Certifying the spin gap of an acyclic C₁₂H₁₄ non-Kekulé diradical in the Pariser–Parr–Pople model

The molecule is C₁₂H₁₄, with the SMILES [CH2]C(=C)C(C=CC=C)=C([CH2])C=C. Its 12 carbons, numbered in that order, have one π orbital each, and the 11 bonds are 1–2–3, 4–5–6–7–8, 9–10, 11–12, 2–4, 4–9 and 9–11. The Hamiltonian is H = −t Σ hᵢⱼ + U Σ nᵢ↑nᵢ↓ + Σ Vᵢⱼ(nᵢ − 1)(nⱼ − 1), where hᵢⱼ = Σσ (c†ᵢσ cⱼσ + h.c.) hops along a bond. Here t = 2.4 eV and U = 11.13 eV. The geometry is idealized as flat, with bonds of 1.4 Å and 120° angles; 1–2–4–5, 9–4–5–6, 2–4–9–11, 4–5–6–7, 5–6–7–8 and 4–9–11–12 are trans. The last sum has each pair of atoms once. At r Å apart, Vᵢⱼ is the Mataga–Nishimoto form U/(1 + Ur/14.4) rounded to 0.01 eV, which at the shortest distances gives 5.35 eV at 1.40 Å, 3.87 eV at 2.425 Å and 3.52 eV at 2.80 Å.

For 12 π electrons in this finite lattice model, E(S) is the lowest energy with total spin S. Which spin lies lowest, and by how much?

Bounds are rounded outwards (lower ones down, upper ones up). Gaps and ratios come from the rounded numbers.

The Hückel levels are ±5.3193, ±3.8833, ±3.6291, ±2.1484, ±1.4833 and 0 (twice) eV, so 12 free electrons leave an open shell, with two in the two orbitals at 0 eV. That level is spanned by |1⟩ − |3⟩ and |1⟩ − |4⟩ + |6⟩ − |8⟩ + |10⟩. Atoms 1, 3, 4, 6, 8, 10 and 11 form one sublattice, against five in the other, so Ovchinnikov's rule suggests S = 1. The table has the first four of the seven possible spins.

S | multiplets | free electrons | E(S) ≤ (Lanczos vector)
0 | 226,512 | −32.93 | −19.418
1 | 382,239 | −32.93 | −19.746
2 | 196,625 | −29.96 | −17.902
3 | 44,044 | −25.66 | −15.360

The trial states suggest Δ = E(0) − E(1) ≈ 0.328 eV, but a positive lower bound on Δ needs a lower bound on E(0) above −19.746 eV. We minimize ⟨H⟩ over moments for which ⟨A†B⟩ is a positive semidefinite matrix, and verify the dual solution in interval arithmetic. The sector enters as ⟨A†Z⟩ = 0 for Z = Σnᵢ − 12 and the total Sᶻ − S and S⁺, which annihilate a multiplet's top state. Moments are averaged over particle–hole conjugation. Rung 0 draws A and B from 1, cᵢσ, nᵢ, nᵢ↑nᵢ↓, cᵢ↑cᵢ↓ and the spins Sᵢ, and each later rung adds a family, all together with adjoints, spin-rotated images and i ↔ j.

rung | added | moments | seconds | E(0) ≥ | E(1) ≥ | Δ ≥ | Δ ≤
0 | – | 311 and 552 | 0.3 | −32.927 | −32.927 | −13.181 | 13.509
1 | nᵢ↓cᵢ↑ on the 12 atoms | 408 and 750 | 0.7 | −23.233 | −22.699 | −3.487 | 3.281
2 | c†ᵢσ cⱼσ′ and cᵢσ cⱼσ′ on the 11 bonds | 809 and 1730 | 4.4 | −21.182 | −20.815 | −1.436 | 1.397
3 | Sᶻᵢcⱼ↑ + S⁻ᵢcⱼ↓ on the 11 bonds | 1113 and 2338 | 9.4 | −20.420 | −20.302 | −0.674 | 0.884
4 | nᵢcⱼ↑ on the 11 bonds | 1585 and 3295 | 23 | −20.325 | −20.214 | −0.579 | 0.796

No rung proves Δ > 0: the last leaves 0.907 eV between the bounds on E(0), which is 2.8 times the expected gap. The differences of each rung's two lower bounds, −0.534, −0.367, −0.118 and −0.111 eV from rung 1 on, are only estimates, and rungs 1, 2, 3 and 4 have the sign opposite to the trial states'.

Fixing Sᶻ = 0 alone could never prove this order, since the triplet has such a component too. At rung 2 the bound with no condition on the spin is −21.306 eV, against −21.182 eV for S = 0.

Some uncertified moments at rung 4, beside the trial states', are:

moment | S = 0, optimum | S = 0, trial | S = 1, optimum | S = 1, trial
⟨Sᶻ₁⟩ | 0.000 | 0.000 | 0.318 | 0.337
⟨Sᶻ₂⟩ | 0.000 | 0.000 | −0.089 | −0.111
⟨Sᶻ₃⟩ | 0.000 | 0.000 | 0.318 | 0.336
⟨Sᶻ₄⟩ | 0.000 | 0.000 | 0.137 | 0.191
⟨Sᶻ₅⟩ | 0.000 | 0.000 | −0.049 | −0.097
⟨Sᶻ₆⟩ | 0.000 | 0.000 | 0.132 | 0.174
⟨Sᶻ₇⟩ | 0.000 | 0.000 | −0.042 | −0.067
⟨Sᶻ₈⟩ | 0.000 | 0.000 | 0.141 | 0.153
⟨h₁₂⟩ | 1.112 | 1.199 | 1.118 | 1.124
⟨h₂₃⟩ | 1.113 | 1.204 | 1.119 | 1.126
⟨h₂₄⟩ | 0.819 | 0.490 | 0.803 | 0.769
⟨h₄₅⟩ | 1.104 | 1.234 | 1.072 | 1.043
⟨h₄₉⟩ | 0.901 | 0.861 | 0.875 | 0.805
⟨h₅₆⟩ | 1.205 | 1.038 | 1.224 | 1.240
⟨h₆₇⟩ | 0.995 | 1.010 | 0.971 | 0.897
⟨h₇₈⟩ | 1.383 | 1.377 | 1.410 | 1.476
electrons per orbital at −2.1484 | 1.835 | 1.826 | 1.823 | 1.813
electrons per orbital at −1.4833 | 1.764 | 1.741 | 1.746 | 1.767
electrons per orbital at 0.0000 | 1.000 | 1.000 | 1.000 | 1.000
electrons per orbital at 1.4833 | 0.236 | 0.259 | 0.255 | 0.233

For the plain Hubbard model on the same graph, in units of t, the first rungs give these lower bounds on Δ.

model | E(1) ≤ | E(0) ≤ | difference | rung 1 | rung 2 | rung 3
Hubbard, U = 1t | −11.167 | −11.086 | 0.081 | −0.326 | −0.283 | −0.101
Hubbard, U = 2t | −9.101 | −8.982 | 0.119 | −0.657 | −0.534 | −0.203
Hubbard, U = 4t | −6.254 | −6.127 | 0.127 | −1.075 | −0.832 | −0.322